Two-sided bounds on the ionization energies of carbonyl sulfide

Carbonyl sulfide, OCS, is linear, in the order O–C–S along z. It has O–C = 1.16 Å and C–S = 1.57 Å. Ĥ is the Coulomb Hamiltonian of 10 electrons (20 more are frozen) in 8 orbitals: 2π⁴ 9σ² 3π⁴ of Hartree–Fock (RHF) in cc-pVDZ, and the span of their 3 most occupied MP2 natural virtuals. Its rounded integrals define a finite-basis problem, not the continuum one. Energies are in eV, with totals counted from E(RHF) = −510.290 Eh. The Fock levels are 2π −17.89 (60% on O), 9σ −17.21 (73% on S), 3π −11.35 (78% on S), 4π 5.58 (58% on C) and 10σ 10.21 (66% on S). Percentages are uncertified weights of orbitals on atoms and, below, of vectors in excitations i → a of the RHF determinant (only the largest are listed).

ψ is the lowest of 326 ¹A₁ states (in C₂v). Bound the vertical ionization energies I₁ ≤ I₂ ≤ …, counted within each symmetry, to ²B₂ and ²A₁ states of OCS⁺ in the same orbitals, with trial spaces of up to n + 1 holes and n particles (1h, 2h1p, …) and sharp floors under higher levels. Bounds are rounded outwards. Widths are taken from the printed bounds; other table entries, intermediate steps and diagnostics use unrounded values.

As exceptions, the intervals for I + ε and comparisons between bounds come from the printed numbers. In the tables, the Ritz value θ₁ is an upper bound, and so is rounded up.

A converged Temple bound fixes ψ's energy at −2.5929. Counted from there, Ritz values θ_j are upper bounds on I_j. Let W be the Gram matrix of their residuals, with W₁₁ = σ₁². Let β_m be level m + 1, rounded down after an untimed diagonalization and proved by a Cholesky factorization, so that I_(m+1) ≥ β_m. If θ_m < β_m, the eigenvalues of the m×m matrix θ_j δ_jk − W_jk/√((β_m − θ_j)(β_m − θ_k)) are lower bounds on I₁ to I_m (Lehmann; Temple for m = 1).

²B₂ has 602 states, beginning with 91% 3π hole, 74% 2π hole, 79% 3π² → 4π and 78% 3π² → 4π, and β₁ = 15.52, β₂ = 18.97 and β₃ = 19.52. The bare 3π hole has θ = 11.354 + 2.593, and 17% of its variance is from 2h1p terms; its largest part is 42% 2π² 3π → 4π². At 3h2p, θ₁ = 11.220, θ₂ = 15.854, W₁₁ = 10.15, W₂₂ = 15.08 and |W₁₂| = 0.8510. Temple gives I₁ ≥ 11.220 − 10.15/(15.52 − 11.220) ≈ 8.85. For m = 2 the diagonal is 11.220 − 10.15/7.750 = 9.91 and 15.854 − 15.08/3.116 = 11.01, and the coupling 0.8510/√(7.750×3.116) = 0.173, so I₁ ≥ 9.88 and I₂ ≥ 11.04.
space | size | ms | θ₁ | σ₁ | I₁ ≥ (m = 1) | I₁ ≥ (m = 2) | I₁ ≥ (m = 3) | I₂ without β₁
1h | 2 | 2 | 13.95 | 9.91 | −48.54 | – | – | ≤ 20.49
2h1p | 23 | 3 | 13.18 | 9.03 | −21.60 | −22.91 | – | [−0.32, 17.31]
3h2p | 123 | 4 | 11.22 | 3.19 | 8.85 | 9.88 | – | [11.04, 15.86]
4h3p | 327 | 14 | 11.12 | 2.05 | 10.15 | 10.57 | 10.60 | [14.18, 15.61]
5h4p | 517 | 38 | 11.052 | 0.410 | 11.014 | 11.030 | 11.032 | [15.460, 15.528]
6h5p | 590 | 49 | 11.0504 | 0.185 | 11.0426 | 11.0460 | 11.0463 | [15.507, 15.526]
At 6h5p, m = 3 is 1.9 times as tight as Temple.

²A₁ has 580 states, beginning with 90% 9σ hole, 89% 3π² → 10σ, 86% 3π² → 10σ and 78% 9σ 3π → 4π, and β₁ = 22.66, β₂ = 23.44 and β₃ = 25.04. The bare 9σ hole has θ = 17.209 + 2.593, and 9.0% of its variance is from 2h1p terms; its largest part is 48% 2π² 9σ → 4π². At 3h2p, Temple gives I₁ ≥ 17.277 − 3.435²/(22.66 − 17.277) ≈ 15.08.
space | size | ms | θ₁ | σ₁ | I₁ ≥ (m = 1) | I₁ ≥ (m = 2) | I₁ ≥ (m = 3)
1h | 1 | 1 | 19.81 | 9.26 | −10.19 | – | –
2h1p | 18 | 2 | 19.31 | 8.90 | −4.27 | – | –
3h2p | 114 | 3 | 17.28 | 3.43 | 15.08 | – | −151
4h3p | 316 | 11 | 17.10 | 1.67 | 16.59 | 15.39 | 16.74
5h4p | 501 | 35 | 17.054 | 0.352 | 17.031 | 17.033 | 17.037
6h5p | 572 | 45 | 17.0518 | 0.0729 | 17.0508 | 17.0509 | 17.0511
At 4h3p, m = 3 is 1.4 times as tight as Temple. At 3h2p, m = 3 is 76 times looser than Temple.

The best bounds, including those from β, compare with Koopmans' theorem (ε is the Fock level, as rounded) as follows, for the distinct tabulated levels enclosed to within 2 eV:
state | largest part | I | width/I | Koopmans' −ε | I + ε
1 ²B₂ | 91% 3π hole | [11.0463, 11.0504] | 0.037% | 11.35 | [−0.3037, −0.2996]
2 ²B₂ | 74% 2π hole | [15.52, 15.526] | 0.039% | 17.89 | [−2.370, −2.364]
1 ²A₁ | 90% 9σ hole | [17.0511, 17.0518] | 0.0041% | 17.21 | [−0.1589, −0.1582]

So 2 ²B₂ lies at least 1.5251 eV below 1 ²A₁, against Koopmans' order.